Bound states of a network with nine attractive vertices and four leads

The wires are AB, AL, BC, CD, CF, DE, EG, FH, FI, IJ, IK, KL, KM, MN of length 1. Half-infinite leads start at D, F, G and K. A continuous ψ has the energy ∫ψ′² + Σαψ(vertex)², with α = −2 at C, E, J and L; α = −1 at A, B, G, M and N; α = 0 at D, F, H, I and K. Count the levels λ = −κ² below the continuum, and bound them.

Bounds on λ and κ are rounded outwards (lower ones down, upper ones up), and for the supersolution κ coth κℓ is rounded down and κ/sinh κℓ up. Percentages and factors come from the printed bounds, and are rounded up.

For given vertex values, named after the vertices, the least energy is approached with ψ linear on the wires and nearly constant on the leads:

A² + B² + C² + 2D² + 3F² + H² + 3I² − J² + 3K² + M² − 2AB − 2AL − 2BC − 2CD − 2CF − 2DE − 2EG − 2FH − 2FI − 2IJ − 2IK − 2KL − 2KM − 2MN
= (H − F)² − (J + I)² + (A − B − L)² + 2(D − C/2 − E/2)² − (1/2)(E + C + 2G)² + 2(G + C/2)² + (1/2)(C − 2B − 2F)² − 2(B + F + L/2)² + 2(F − I/2 + L/2)² + (7/2)(I − 2K/7 + L/7)² − (15/14)(L + 4K/5)² + (17/5)(K − 5M/17)² + (12/17)(M − 17N/12)² − (17/12)N².

With five negative squares, there are exactly five negative levels.

Cutting every wire at its midpoint lowers all levels, and forcing ψ = 0 at a vertex's neighbours raises the lowest. Either way, each attractive vertex is left at the centre of a star, whose κ solves one equation.

vertex | cut star | pinned star
A, B, M | κ[2 tanh(κ/2)] = 1, κ ≤ 1.044 | unbound: Σ1/ℓ = 2 ≥ 1
C | κ[3 tanh(κ/2)] = 2, κ ≤ 1.223 | unbound: Σ1/ℓ = 3 ≥ 2
E, L | κ[2 tanh(κ/2)] = 2, κ ≤ 1.544 | unbound: Σ1/ℓ = 2 ≥ 2
G | κ[1 + tanh(κ/2)] = 1, κ ≤ 0.739 | unbound: Σ1/ℓ = 1 ≥ 1
J | κ[tanh(κ/2)] = 2, κ ≤ 2.4 | κ[coth(κ)] = 2, κ ≥ 1.91
N | κ[tanh(κ/2)] = 1, κ ≤ 1.544 | unbound: Σ1/ℓ = 1 ≥ 1

So −5.76 ≤ λ₁ ≤ −3.64.

For given vertex values, the least energy plus κ²∫ψ² is a quadratic form. Its matrix Q has the diagonal α + κ×(leads) + Σκ coth κℓ and the off-diagonals −κ/sinh κℓ. At κ = 1.98, (κ coth κℓ, κ/sinh κℓ) is (2.056, 0.558) for ℓ = 1. Rounded down and applied to (1, 1, 1, 1, 1, 1, 1, 1, 2, 20, 1, 1, 1, 1), Q gives

A: 3.112×1 − 0.558×(1 + 1) = 1.996
B: 3.112×1 − 0.558×(1 + 1) = 1.996
C: 4.168×1 − 0.558×(1 + 1 + 1) = 2.494
D: 6.092×1 − 0.558×(1 + 1) = 4.976
E: 2.112×1 − 0.558×(1 + 1) = 0.996
F: 8.148×1 − 0.558×(1 + 1 + 2) = 5.916
G: 3.036×1 − 0.558×1 = 2.478
H: 2.056×1 − 0.558×1 = 1.498
I: 6.168×2 − 0.558×(1 + 20 + 1) = 0.06
J: 0.056×20 − 0.558×2 = 0.004
K: 8.148×1 − 0.558×(2 + 1 + 1) = 5.916
L: 2.112×1 − 0.558×(1 + 1) = 0.996
M: 3.112×1 − 0.558×(1 + 1) = 1.996
N: 1.056×1 − 0.558×1 = 0.498

Such a positive vector with no negative row (a supersolution) makes Q positive semidefinite, so λ₁ ≥ −3.9204. In general Q has one negative pivot for each level below −κ². Take the pivots from A to N.

At κ = 1.974 they are 3.10, 3.00, 4.05, 6.00, 2.05, 8.05, 2.87, 2.01, 6.12, 0.00054, 3.24, 1.90, 3.00, 0.948, and at 1.973 the negative one is J's −0.00042, so −3.8967 ≤ λ₁ ≤ −3.8927.
At κ = 1.151 they are 1.81, 1.45, 1.77, 3.60, 0.632, 4.95, 0.519, 1.27, 4.07, −0.754, 5.25, 0.208, 1.61, 0.0012, and at 1.15 the negative ones are J's −0.75 and N's −0.00044, so −1.3249 ≤ λ₂ ≤ −1.3225.
At κ = 1.075 they are 1.72, 1.32, 1.55, 3.35, 0.511, 4.62, 0.076, 1.20, 3.89, −0.819, 5.01, −0.056, 1.93, 0.00057, and at 1.074 the negative ones are J's −0.82, L's −0.065 and N's −0.010, so −1.1557 ≤ λ₃ ≤ −1.1534.
At κ = 1.047 they are 1.68, 1.26, 1.47, 3.25, 0.466, 4.49, −0.130, 1.20, 3.86, −0.841, 4.93, −0.035, 2.12, 0.0097, and at 1.046 the negative ones are G's −0.14, J's −0.84, L's −0.041 and N's −0.0034, so −1.0963 ≤ λ₄ ≤ −1.0941.
At κ = 0.563 they are 1.21, 0.461, −0.645, 4.17, −0.0092, 15.9, 30.4, 0.919, 3.09, −1.19, 3.65, −0.0043, 12.5, 0.031, and at 0.562 the negative ones are C's −0.65, E's −0.011, J's −1.2, L's −0.0095 and N's −0.041, so −0.3170 ≤ λ₅ ≤ −0.3158.

Against those upper bounds, κ² of the deepest cut stars overstates the binding energies by at most 48%, 81%, a factor of 2.1, a factor of 2.2 and a factor of 4.8, and the supersolution, with κ set just above the numerical ground state's, overstates the first by at most 0.72%.

With R the inverse of the zero-energy form's matrix, changing one α by −1/Rᵥᵥ makes that form singular, and a level passes through zero.

vertex | α | Rᵥᵥ | the count becomes
A | −1 | 5/17 | 6 for α < −22/5
B | −1 | 4/51 | 6 for α < −55/4
C | −2 | −38/51 | 4 for α ≥ −25/38 ≈ −0.658
D | 0 | 16/51 | 6 for α < −51/16 ≈ −3.19
E | −2 | 0 | 5 for every α
F | 0 | 19/51 | 6 for α < −51/19 ≈ −2.68
G | −1 | 16/51 | 6 for α < −67/16 ≈ −4.19
H | 0 | 70/51 | 6 for α < −51/70 ≈ −0.729
I | 0 | 16/51 | 6 for α < −51/16 ≈ −3.19
J | −2 | −35/51 | 4 for α ≥ −19/35 ≈ −0.543
K | 0 | 5/17 | 6 for α < −17/5
L | −2 | −38/51 | 4 for α ≥ −25/38 ≈ −0.658
M | −1 | 0 | 5 for every α
N | −1 | −12/17 | 4 for α ≥ 5/12 ≈ 0.417